Order of two Bloch levels at Γ in a rectangular lattice with plane group p2mm

A particle in the infinite continuum has H = −∇² + V, with

V = −0.2 C₁ − 0.3 C₂
C₁ = cos y
C₂ = cos x cos y

The coordinates are the phases bᵢ·r of the cell's reciprocal basis, so ∇² = ∂x² + 2∂y², with energies in units of ħ²b₁²/2m. Reciprocal vectors G = (h, j) have integer entries, and |G|² = h² + 2j².

At Bloch vector k = (0, 0), sector A is even under (x, y) → (−x, y) and (x, −y). Sector B is even under (x, −y), and odd under (−x, y). Bound their lowest levels, E_A and E_B, and Δ = E_B − E_A.

Bounds and percentage ranges are rounded outwards (lower limits down, upper ones up). Percentages and bounds on Δ come from the printed numbers.

Term by term, V ≥ v = −(0.2×1 + 0.3×1) = −0.5.

Sector A has symmetrized waves of kinetic energy 0, 1, 2, …, of which six are needed.

function | kinetic energy t | mean square
f₁ = 1 | 0 | 1
f₂ = cos x | 1 | 1/2
f₃ = cos y | 2 | 1/2
f₄ = cos x cos y | 3 | 1/4
f₅ = cos 2y | 8 | 1/2
f₆ = cos x cos 2y | 9 | 1/4

C₁f₁ = f₃
C₂f₁ = f₄
Vf₁ = −0.2 f₃ − 0.3 f₄
C₁f₃ = (1/2) f₁ + (1/2) f₅
C₂f₃ = (1/2) f₂ + (1/2) f₆
Vf₃ = −0.1 f₁ − 0.15 f₂ − 0.1 f₅ − 0.15 f₆

So f₁ has energy θ = 0, and squared couplings (after normalization) w₃ = 0.2²/2 = 0.02 and w₄ = 0.3²/4 = 0.0225. Orthogonal to f₁ and f₃, H ≥ t + v ≥ 1 − 0.5 = 0.5. So E = −0.0191 is a lower bound if the Schur complement of H − E on f₁ and f₃ is nonnegative. Each other function lowers that by at most the product of its couplings over t + v − E, which leaves [[a, b], [b, c]], with
a = 0.0191 − 0.0225/2.5191 ≥ 0.01016
c = 1.00955 − 0.01125/0.5191 − 0.005/7.5191 − 0.005625/8.5191 ≥ 0.98655
b = −0.1
As a > 0 and ac ≥ b², E_A ≥ −0.0191. From above, f₁ + u f₃ has energy (−0.2 u + u²)/(1 + 0.5 u²), and u = 0.1 gives E_A ≤ −0.0099.

Sector B starts at t = 1, 3, 4, …, of which six are needed.

function | t | mean square
g₁ = sin x | 1 | 1/2
g₂ = sin x cos y | 3 | 1/4
g₃ = sin 2x | 4 | 1/2
g₄ = sin 2x cos y | 6 | 1/4
g₅ = sin x cos 2y | 9 | 1/4
g₆ = sin 2x cos 2y | 12 | 1/4

C₁g₁ = g₂
C₂g₁ = (1/2) g₄
Vg₁ = −0.2 g₂ − 0.15 g₄
C₁g₂ = (1/2) g₁ + (1/2) g₅
C₂g₂ = (1/4) g₃ + (1/4) g₆
Vg₂ = −0.1 g₁ − 0.075 g₃ − 0.1 g₅ − 0.075 g₆

Here θ = 1, and w₂ = 0.2²/2 = 0.02 and w₄ = 0.15²/2 = 0.01125. Keeping g₁ and g₂, with E = 0.9875 below 4 − 0.5:
a = 0.0125 − 0.01125/4.5125 ≥ 0.01
c = 1.00625 − 0.005625/2.5125 − 0.005/7.5125 − 0.0028125/10.5125 ≥ 1.00307
b = −0.1
As a > 0 and ac ≥ b², E_B ≥ 0.9875. From above, g₁ + u g₂ has energy (1 − 0.2 u + 1.5 u²)/(1 + 0.5 u²), and u = 0.1 gives E_B ≤ 0.9901.

So far 0.9974 ≤ Δ ≤ 1.0092, which already puts A lower. Now let P project on a sector's n functions of least kinetic energy, listed above or not. Ritz's upper bound ignores the rest. Schur's lower bound keeps the couplings to them, but lowers V to −0.5 among them. Aronszajn's lowers W = V + 0.5 ≥ 0 to WP(PWP)⁻¹PW, and also bounds the second level, which Temple's inequality needs.

sector | n | Ritz (upper) | Schur | Aronszajn | Temple | (upper − best lower)/splitting | time
A | 1 | 0.000 | −0.023 | −0.022 | −0.086 | 2.2% | 3 ms
A | 3 | −0.0100 | −0.0193 | −0.0189 | −0.0336 | 0.89% | 3 ms
A | 7 | −0.017703 | −0.017724 | −0.017724 | −0.017881 | 0.0021% | 3 ms
B | 1 | 1.000 | 0.984 | 0.984 | 0.979 | 1.6% | 2 ms
B | 3 | 0.9901 | 0.9875 | 0.9875 | 0.9843 | 0.26% | 3 ms
B | 7 | 0.9877700 | 0.9877645 | 0.9877646 | 0.9877414 | 0.00054% | 3 ms

Hence 1.0054676 ≤ Δ ≤ 1.0054940, and A is lower. Among all the levels at this k (uncertified), E_A is band 1 and E_B is band 3.

First-order perturbation theory gives Δ = 1. Second order gives 0 − 0.02/2 − 0.0225/3 ≈ −0.017500 for A, which is provably too high, by 0.020% to 0.023% of |Δ|. For B it gives 1 − 0.02/2 − 0.01125/5 ≈ 0.987750, which is provably too low, by 0.0014% to 0.0020% of |Δ|.

Against E_B ≈ 0.987765 (from a more precise calculation), at n = 3 the Ritz value, 0.990032, is 0.002267 too high and the Schur bound, 0.987520, is 0.000245 too low. The omitted part of the state has mean kinetic energy 6.01 and mean potential −0.02 (uncertified), where the bound assumes −0.5. Giving every omitted function the least of their kinetic energies, 6, makes the Schur bound 0.987513, which changes its error by under 5%.